Error bounds on the quadrupole moment Θ_xx of the tetracyanoethylene radical anion

The tetracyanoethylene radical anion, C₆N₄⁻, has the SMILES N#CC(C#N)=C(C#N)C#N when neutral, whose order numbers its heavy atoms. It is held planar, with these (y, z) in Å and their images under y → −y and z → −z: N1 (−2.09, −2.19), C2 (−1.46, −1.20), C3 (−0.72, 0). Ĥ is the Coulomb Hamiltonian of 9 of its 11 valence π electrons (56 electrons in all are frozen) in 9 orbitals: π₂² π₃² π₄² π₅² π₆¹ of Hartree–Fock (ROHF) in cc-pVDZ, and the 4 virtual π combinations closest to the STO-3G space. Its rounded integrals define a finite-basis problem, not the continuum one. Energies are in mEh, with totals counted from E(ROHF) = −445.033 Eh. The spin-averaged Fock levels are π₂ −385, π₃ −352, π₄ −346, π₅ −237 (23% each on C3 and C6), π₆ 7 (32% each on C3 and C6), π₇ 419, π₈ 428, π₉ 506 and π₁₀ 604 (15% each on C3 and C6). Percentages are uncertified weights of orbitals on atoms and, below, of vectors in excitations i → a of the ROHF determinant (only the largest are listed).

ψ is the lowest of 2220 ²B₁g states (in D₂h), and A is the quadrupole moment Θ_xx, ½Σq(3x² − r²) over all charges q, about the centre of nuclear charge (in ea₀²). Operators are projected on these states. Atomic orbitals are the valence STO-3G functions, projected on all valence π orbitals, inactive ones included, and Löwdin-orthogonalized. Enclose ⟨A⟩ in ψ from the means E, a and standard deviations σ, Δ of Ĥ, A in trial states φ: configuration interaction truncated by excitation rank. A sharp floor under the second level may be used. Bounds are rounded outwards. Widths are taken from the printed bounds; other table entries, intermediate steps and diagnostics use unrounded values.

As an exception, ratios quoted in the text come from the printed numbers. Bounds on sin θ and the margin after ± are rounded up, and the worst-case cos θ down.

The one-electron matrix of A has the rounded eigenvalues 0.06, 2.79, 5.23, 5.25, 5.35, 12.96, 15.19, 15.45, 15.47, and the nuclei and frozen electrons add −56.42. Filling the unrounded ones from either end with 5 up spins and 4 down spins gives A₋ = −24.5 ≤ A ≤ A₊ = 67.1. Shell by shell, ROHF gives −56.425 (nuclei and frozen electrons) + 2×9.372 (π₂) + 2×10.600 (π₃) + 2×10.839 (π₄) + 2×7.277 (π₅) + 4.326 (π₆) ≈ 24.08. The determinant's Δ² = 2×5.10² (π₃ → π₇) + 2×5.05² (π₅ → π₉) + 2×5.04² (π₄ → π₈) + 5.08² (π₂ → π₆) + 4.44² (π₆ → π₁₀) + 2×2.67² (π₂ → π₁₀) ≈ 14.6², and its σ² = 269² is 9.2% π₃ π₄ → π₇ π₈, 6.2% π₂ π₃ → π₈ π₉ and 6.1% π₂ π₄ → π₇ π₉. The second ²B₁g level (56% π₂ → π₆), rounded down, is β = 169. A verified Cholesky factorization of Ĥ − β plus a rank-one term proves that only ψ lies below it (this step needs the whole matrix, and is not timed below).

Write ψ = φ cos θ + χ sin θ, with χ ⊥ φ. Any admixture of levels above β adds to the spread of φ's energy, so (Temple, Eckart) tan θ ≤ σ/(β − E), which for CISD is 87.24/(169 + 72.5): at worst, sin θ = 0.340 and cos θ = 0.9404. If B ⪰ 0 has mean b in φ, Cauchy–Schwarz gives ⟨B⟩ ≥ ⟨ψ|B|φ⟩²/b ≥ (b cos θ − Δ sin θ)²/b for a positive bracket (Weinhold). Here a = 23.33 and Δ = 12.29. For B = A + 24.5 the bracket is 47.83×0.9404 − 12.29×0.340 = 40.80, so ⟨A⟩ ≥ −24.5 + 40.80²/47.83 ≈ 10.3. For B = 67.1 − A the bracket is 43.77×0.9404 − 12.29×0.340 = 36.98, so ⟨A⟩ ≤ 67.1 − 36.98²/43.77 ≈ 35.9. Without Δ, the bound a ± (A₊ − A₋) sin θ = 23.33 ± 31.2 is 2.4 times as wide.

The same steps for each trial state, with the milliseconds taken to find it, give:
φ | dimension | ms | E | σ | a | Δ | sin θ ≤ | lower | upper
ROHF | 1 | <0.1 | 0.0 | 269 | 24.08 | 14.6 | 0.847 | −20.8 | 64.6
CIS | 11 | 0.2 | −5.7 | 263 | 23.83 | 14.4 | 0.833 | −20.0 | 63.8
CISD | 119 | 0.8 | −72.5 | 87.2 | 23.33 | 12.3 | 0.340 | 10.3 | 35.9
CISDT | 539 | 14 | −73.6 | 77.9 | 23.28 | 12.2 | 0.306 | 12.0 | 34.2
CISDTQ | 1299 | 210 | −76.8 | 16.1 | 23.23 | 12.0 | 0.0655 | 21.4 | 25.0
CISDTQ5 | 1929 | 620 | −76.9 | 12.2 | 23.22 | 12.0 | 0.0498 | 21.9 | 24.6
CISDTQ56 | 2177 | 880 | −76.9 | 1.53 | 23.22 | 12.0 | 0.00623 | 23.07 | 23.38

The ROHF value, 24.079, is first excluded by CISDTQ56, and that proves that correlation in this space lowers ⟨A⟩ by 0.69 to 1.01 ea₀². ⟨A⟩ is positive, as CISD is the first to prove. The width at CISDTQ56 is 36% of 0.856, the distance from ROHF's 24.079 to the uncertified true 23.223.

Diagonalization (uncertified) gives E₀ = −76.93 and ⟨A⟩ = 23.223, and locates the slack. For some of the trial states, the table compares the bound on sin θ that an exact E₀ would allow with the true value, and then shows what the error χ is made of and how much it changes ⟨A⟩:
φ | E − E₀ | Eckart's √((E − E₀)/(β − E₀)) | true sin θ | χ | unsigned cosine of χ and (A − a)φ | linear term, sin 2θ ⟨χ, Aφ⟩ | ⟨A⟩ − a
CISD | 4.5 | 0.14 | 0.056 | 57% quadruples | 0.077 | −0.11 | −0.11
CISDT | 3.3 | 0.12 | 0.045 | 90% quadruples | 0.052 | −0.057 | −0.058
CISDTQ | 0.099 | 0.021 | 0.0063 | 48% 5-fold excitations | 0.017 | −0.0026 | −0.0027
CISDTQ5 | 0.053 | 0.015 | 0.0044 | 96% 6-fold excitations | 0.016 | −0.0017 | −0.0017
CISDTQ56 | 0.00066 | 0.0017 | 0.00043 | 65% 7-fold excitations | 0.0012 | −1.2×10⁻⁵ | −1.3×10⁻⁵

At CISDT, the bound on sin θ is 6.8 times the truth: it allows for an error only 246 above E₀, while the root-mean-square excitation is 1730. For CISDT, (A − a)φ is 90% singles and χ mainly quadruples, and taking the two as parallel overstates the linear term 19-fold.

With CISDTQ56's sin θ ≤ 0.00623, other observables are bounded too:
observable | range | ROHF | a | Δ | lower | upper
C9–N10 π bond order, ½(u†v + v†u) summed over spin, for their atomic p_x orbitals u and v, averaged over its D₂h images | [−0.86, 1] | 0.9097 | 0.8730 | 0.158 | 0.8709 | 0.8750
spin population of N8, n↑ − n↓ on that atom for the largest S_z, averaged over its D₂h images | [−0.96, 0.96] | 0.0736 | 0.1210 | 0.236 | 0.1180 | 0.1241